Lower bounds from spin-reflection positivity for a 16-site piece of the square lattice in the attractive Hubbard model

The sites, with one orbital each, lie on a square grid:

 1   2   3   4   5
 6   7   8   9  10  11  12
            13  14  15  16

The 22 nearest-neighbour bonds are 1–2–3–4–5, 6–7–…–12, 13–14–15–16, 1–6, 2–7, 3–8, 4–9, 5–10, 9–13, 10–14, 11–15 and 12–16. The Hamiltonian is H = −t Σ hᵢⱼ + U Σ nᵢ↑nᵢ↓, where hᵢⱼ = Σσ (c†ᵢσ cⱼσ + h.c.) hops along a bond. Here t = 1 and U = −1, so energies are in units of t.

E(N) is the lowest energy of this finite lattice model with N electrons. We certify E(4) and its even neighbours.

Bounds are rounded outwards (lower ones down, upper ones up), unless marked ≈. Differences and percentages come from the printed numbers, and errors marked < are rounded up.

Every multiplet of 4 electrons has a state with two of each spin. Its amplitudes form a 120×120 matrix W, indexed by the up and down occupations a and b. H acts as L(W) = TW + WT + D∘W, where T is the one-body operator for two spinless fermions, ∘ multiplies entries and D(a, b) = −a·b. So D is minus a Gram matrix.

Replacing a Hermitian W by |W| can't raise that term and changes no other, so some lowest state has W₀ ⪰ 0 (Lieb). If W ≻ 0 and L(W) ⪰ eW, then E(4) tr(W₀W) = tr(W₀L(W)) ≥ e tr(W₀W). This matrix form of Barta's bound needs only 120×120 factorizations for 14,400 amplitudes. The one-electron levels are ±2.977, ±2.480, ±1.927, ±1.267, ±1.016, ±0.647, ±0.420 and ±0.201. W = 1 has L(W) = 2T − 2, so the lowest two give e ≈ 2×(−5.457) − 2 = −12.914. The best determinant found gives −11.21156 and a converged Lanczos vector −11.26157. Errors below are measured from the latter, as shares of the correlation energy between the two, 0.05001.

The matrix exp(−βT) is a number-projected BCS state, and multiplying its entries by exp(−gD), a Gutzwiller factor, keeps it positive. With tr W² = 1 and δ = 10⁻⁷ added to the diagonal, the largest e and the Rayleigh quotient bracket E(4) (a dash is below −100):

β | g = 0 | g = 0.05 | g = 0.1 | g = 0.2 | g = 0.3
0.3 | [−11.93, −7.0] | [−11.95, −6.8] | [−11.98, −6.7] | [−12.03, −6.3] | [−12.08, −6.0]
0.5 | [−11.65, −8.8] | [−11.67, −8.7] | [−11.70, −8.5] | [−11.74, −8.2] | [−11.79, −7.9]
0.7 | [−16.2, −9.8] | [−11.52, −9.7] | [−11.54, −9.6] | [−11.58, −9.4] | [−11.63, −9.1]
1.5 | [–, −11.00] | [−29, −11.00] | [−12.9, −11.00] | [−11.355, −10.95] | [−11.39, −10.85]
3 | [–, −11.197] | [−40, −11.217] | [−25, −11.229] | [−17.3, −11.227] | [−14.8, −11.184]
10 | [–, −11.207] | [−80, −11.228] | [−64, −11.242] | [−50, −11.246] | [−44, −11.213]

The best lower bound here, at β = 1.5 and g = 0.2, errs by 187%, and the best upper bound, at β = 10 and g = 0.2, by 31%. The latter state's own lower bound is worse than that of W = 1. Lanczos vectors grown from W = 1 needn't be positive, so δ is tuned for their lower bounds.

steps | least eigenvalue of W | δ | E(4) ≥ | error | E(4) ≤ | error
4 | −0.05 | 0.1 | −11.73 | 937% | −9.570 | >1000%
8 | −0.02 | 0.1 | −11.44 | 357% | −11.142 | 239%
12 | −0.007 | 0.1 | −11.42 | 317% | −11.2566 | 9.9%
16 | −10⁻⁴ | 0.003 | −11.321 | 119% | −11.26147 | 0.20%
24 | −6×10⁻⁶ | 3×10⁻⁴ | −11.2666 | 10% | −11.26157 | <0.02%

After 66 Lanczos steps, W's eigenvalues begin 0.993, 0.069, 0.045, 0.042 and 0.039. With δ = 10⁻⁷ it proves −11.26158 ≤ E(4) ≤ −11.26157, in 0.04 s. Other sectors go the same way.

N | size of W | free electrons | E(N) ≥ | E(N) ≤ | E(N) − E(N − 2)
2 | 16 | −5.954 | −6.0747 | −6.0746 | –
4 | 120 | −10.914 | −11.2616 | −11.2615 | [−5.1870, −5.1868]
6 | 560 | −14.768 | −15.4720 | −15.4719 | [−4.2105, −4.2103]

So at N = 4 the next pair costs 0.9763 to 0.9767 more than the last, against 1.106 for free electrons.